Onsager's bound for 61 ions in a round harmonic trap

61 classical point ions move in three dimensions: 6 of kind A (charge q = 1, stiffness s = 1), 25 of kind B (charge q = 1, stiffness s = 3) and 30 of kind C (charge q = 1, stiffness s = 8). A pair at distance r has the energy qq′/r, and the trap gives each particle qsρ²/2, where ρ is its distance from the centre. Enclose the lowest energy E₀.

Bounds are rounded outwards (lower ones down, upper ones up). Percentage gaps come from the printed bounds.

Onsager's idea is to smear each charge over a ball of radius a. By Newton's theorem that can only lower the repulsions, and it adds the self-energy 3q²/(5a). The result is a charged fluid, whose energy is convex in its density, so it can't lie below the fluid's equilibrium.

The fluid. A layer that encloses the charge y balances at ρ³ = y/s, and adds (3/2)(sy²)^(1/3) per unit charge, whose integral is 0.9(sy⁵)^(1/3). Stiffer kinds lie inside, with empty gaps between them.
kind | y | ρ | energy
C | 0 to 30 | 0 to 1.554 | 521.364
B | 30 to 55 | 2.154 to 2.637 | 656.525
A | 55 to 61 | 3.803 to 3.936 | 134.840
The total is 1312.729.

Smearing also raises a particle's trap energy by (3/10)qsa². The two costs are least at a³ = q/s, when the ball has the fluid's density, and then total 0.9q²/a. The table uses the unrounded a.
kind | a | cost each | cost in all
A | 1 | 0.9 | 5.400
B | 0.6934 | 1.29802 | 32.451
C | 0.5 | 1.8 | 54.000
Subtracting 91.851 gives E₀ ≥ 1220.87.

The best of 300 numerical descents gives 1220.87 ≤ E₀ ≤ 1230.86. Its particles lie at these ρ:
kind | fluid | crystal | 2a | median distance to the nearest particle of any kind
A | 3.80–3.94 | 6 at 3.80 | 2.00 | 2.11
B | 2.15–2.64 | 25 at 2.36–2.38 | 1.39 | 1.31
C | 0.00–1.55 | 4 at 0.49–0.51, 26 at 1.16–1.25 | 1.00 | 0.80

Overlapping balls account for 1.6% of the gap (uncertified, from unrounded values): 94 CC pairs within 1.00, the closest at 0.78. The rest is the smeared crystal's energy above the fluid's. Relative to the correlation energy, 81.87, by which the crystal undercuts the 1312.729 of the fluid, the gap is 12%. Other shapes, each at its best size, do no better:
smearing | lower bound | gap
hollow spheres | 1216.2 | 18%
Gaussian clouds | 1217.7 | 16%
balls of one radius, 0.575 | 1217.2 | 17%

By the virial theorem the trap holds a third of E₀, so in any ground state its energy is between 406.95 and 410.29.